Order of two Bloch levels at Γ in a face-centred cubic lattice with space group F4̄3m

A particle in the infinite continuum has H = −∇² + V, with

V = −C₁ − 1.5 C₂ + 0.4 C₃
C₁ = cos x cos y cos z
C₂ = sin x sin y sin z
C₃ = cos 2x + cos 2y + cos 2z

Lengths are in units of a/2π and energies of (2πħ/a)²/2m, for a cube of side a. Reciprocal vectors G = (h, j, l) have integer entries that are all even or all odd, and |G|² = h² + j² + l².

At Bloch vector k = (0, 0, 0), sector A is even under (x, y, z) → (−z, y, −x) and (−y, −z, x). Sector B is even under (x, −y, −z), and odd under (−z, y, −x). Bound their lowest levels, E_A and E_B, and Δ = E_B − E_A. “+ cyclic” adds the two images, under x → y → z → x, of all the terms before it in its sum.

Bounds and percentage ranges are rounded outwards (lower limits down, upper ones up). Percentages and bounds on Δ come from the printed numbers.

Term by term V ≥ −(1×1 + 1.5×1 + 0.4×3) = −3.7, and subdividing the cell proves V ≥ v = −2.71.

Sector A has symmetrized waves of kinetic energy 0, 3, 3, …, of which eight are needed.

function | kinetic energy t | mean square
f₁ = 1 | 0 | 1
f₂ = cos x cos y cos z | 3 | 1/8
f₃ = sin x sin y sin z | 3 | 1/8
f₄ = cos 2x + cos 2y + cos 2z | 4 | 3/2
f₅ = cos(2x + 2y) + cos(2x − 2y) + cyclic | 8 | 3
f₆ = sin 3x sin y sin z + cyclic | 11 | 3/8
f₇ = cos 2x cos 2y cos 2z | 12 | 1/8
f₈ = sin 2x sin 2y sin 2z | 12 | 1/8

C₁f₁ = f₂
C₂f₁ = f₃
C₃f₁ = f₄
Vf₁ = −f₂ − 1.5 f₃ + 0.4 f₄
C₁f₃ = (1/8) f₈
C₂f₃ = (1/8) f₁ − (1/8) f₄ + (1/16) f₅ − (1/8) f₇
C₃f₃ = −(3/2) f₃ + (1/2) f₆
Vf₃ = −0.1875 f₁ − 0.6 f₃ + 0.1875 f₄ − 0.09375 f₅ + 0.2 f₆ + 0.1875 f₇ − 0.125 f₈

So f₁ has energy θ = 0, and squared couplings (after normalization) w₂ = 1²/8 = 0.125, w₃ = 1.5²/8 = 0.28125 and w₄ = 0.4²×(3/2) = 0.24. Orthogonal to f₁ and f₃, H ≥ t + v ≥ 3 − 2.71 = 0.29. So E = −0.49 is a lower bound if the Schur complement of H − E on f₁ and f₃ is nonnegative. Each other function lowers that by at most the product of its couplings over t + v − E, which leaves [[a, b], [b, c]], with
a = 0.49 − 0.125/0.78 − 0.24/1.78 ≥ 0.1949
c = 0.36125 − (27/512)/1.78 − (27/1024)/5.78 − 0.015/8.78 − (13/2048)/9.78 ≥ 0.3247
|b| = |−0.1875 − 0.1125/1.78| ≤ 0.2508
As a > 0 and ac ≥ b², E_A ≥ −0.49. From above, f₁ + u f₃ has energy (−0.375 u + 0.3 u²)/(1 + 0.125 u²), and u = 0.6 gives E_A ≤ −0.111.

Sector B starts at t = 4, 8, 11, …, of which eleven are needed.

function | t | mean square
g₁ = cos 2x − cos 2z | 4 | 1
g₂ = cos 2x cos 2y − cos 2y cos 2z | 8 | 1/2
g₃ = cos 3x cos y cos z − cos x cos y cos 3z | 11 | 1/4
g₄ = sin 3x sin y sin z − sin x sin y sin 3z | 11 | 1/4
g₅ = cos 4x − cos 4z | 16 | 1
g₆ = sin 3x sin 3y sin z − sin x sin 3y sin 3z | 19 | 1/4
g₇ = cos 4x cos 2y − cos 2y cos 4z | 20 | 1/2
g₈ = cos 4x cos 2z − cos 2x cos 4z | 20 | 1/2
g₉ = cos 4x cos 2y cos 2z − cos 2x cos 2y cos 4z | 24 | 1/4
g₁₀ = sin 4x sin 2y sin 2z − sin 2x sin 2y sin 4z | 24 | 1/4
g₁₁ = sin 5x sin y sin z − sin x sin y sin 5z | 27 | 1/4

C₁g₁ = (1/2) g₃
C₂g₁ = (1/2) g₄
C₃g₁ = g₂ + (1/2) g₅
Vg₁ = 0.4 g₂ − 0.5 g₃ − 0.75 g₄ + 0.2 g₅
C₁g₄ = (1/8) g₁₀
C₂g₄ = (1/8) g₁ − (1/8) g₂ − (1/8) g₅ + (1/8) g₇ + (1/8) g₈ − (1/8) g₉
C₃g₄ = −g₄ + (1/2) g₆ + (1/2) g₁₁
Vg₄ = −0.1875 g₁ + 0.1875 g₂ − 0.4 g₄ + 0.1875 g₅ + 0.2 g₆ − 0.1875 g₇ − 0.1875 g₈ + 0.1875 g₉ − 0.125 g₁₀ + 0.2 g₁₁

Here θ = 4, and w₂ = 0.4²/2 = 0.08, w₃ = 0.5²/4 = 0.0625, w₄ = 0.75²/4 = 0.140625 and w₅ = 0.2² = 0.04. Keeping g₁ and g₄, with E = 3.895 below 8 − 2.71:
a = 0.105 − 0.08/1.395 − 0.0625/4.395 − 0.04/9.395 ≥ 0.0291
c = 1.67625 − (9/512)/1.395 − (9/256)/9.395 − 0.01/12.395 − (9/256)/13.395 − (13/1024)/17.395 − 0.01/20.395 ≥ 1.6552
|b| = |−0.1875 − 0.0375/1.395 − 0.0375/9.395| ≤ 0.2184
As a > 0 and ac ≥ b², E_B ≥ 3.895. From above, g₁ + u g₄ has energy (4 − 0.375 u + 2.65 u²)/(1 + 0.25 u²), and u = 0.11 gives E_B ≤ 3.979.

So far 4.006 ≤ Δ ≤ 4.469, which already puts A lower. Now let P project on a sector's n functions of least kinetic energy, listed above or not. Ritz's upper bound ignores the rest. Schur's lower bound keeps the couplings to them, but lowers V to −2.71 among them. Aronszajn's lowers W = V + 2.71 ≥ 0 to WP(PWP)⁻¹PW, and also bounds the second level, which Temple's inequality needs.

sector | n | Ritz (upper) | Schur | Aronszajn | Temple | (upper − best lower)/splitting | time
A | 1 | 0.00 | −0.59 | −0.52 | −2.23 | 12% | 4 ms
A | 3 | −0.14 | −0.37 | −0.33 | −0.36 | 4.5% | 5 ms
A | 7 | −0.23155 | −0.23215 | −0.23213 | −0.23403 | 0.014% | 4 ms
A | 19 | −0.23202583 | −0.23202587 | −0.23202587 | −0.23202622 | 9.6×10⁻⁷% | 6 ms
B | 1 | 4.00 | 3.89 | 3.89 | 3.76 | 2.6% | 5 ms
B | 4 | 3.9494 | 3.9442 | 3.9442 | 3.9371 | 0.12% | 4 ms
B | 10 | 3.945328 | 3.945287 | 3.945287 | 3.945135 | 0.00098% | 4 ms

Hence 4.17731283 ≤ Δ ≤ 4.17735387, and A is lower. Among all the levels at this k (uncertified), E_A is band 1 and E_B is shared by bands 10 and 11.

First-order perturbation theory gives Δ = 4. Second order gives 0 − 0.40625/3 − 0.24/4 ≈ −0.19542 for A, which is provably too high, by about 0.88% of |Δ|. For B it gives 4 − 0.08/4 − 0.203125/7 − 0.04/12 ≈ 3.94765, which is provably too high, by 0.055% to 0.057% of |Δ|.

Against E_A ≈ −0.232026, at n = 7 the Ritz value, −0.231555, is 0.000471 too high and the Schur bound, −0.232145, is 0.000119 too low. The omitted part of the state has mean kinetic energy 13 and mean potential −0.2 (uncertified), where the bound assumes −2.71. Giving every omitted function the least of their kinetic energies, 12, makes the Schur bound −0.232199, which multiplies its error by 1.5. Using the floor −3.7 instead makes the Schur bound −0.232209, which multiplies its error by 1.5.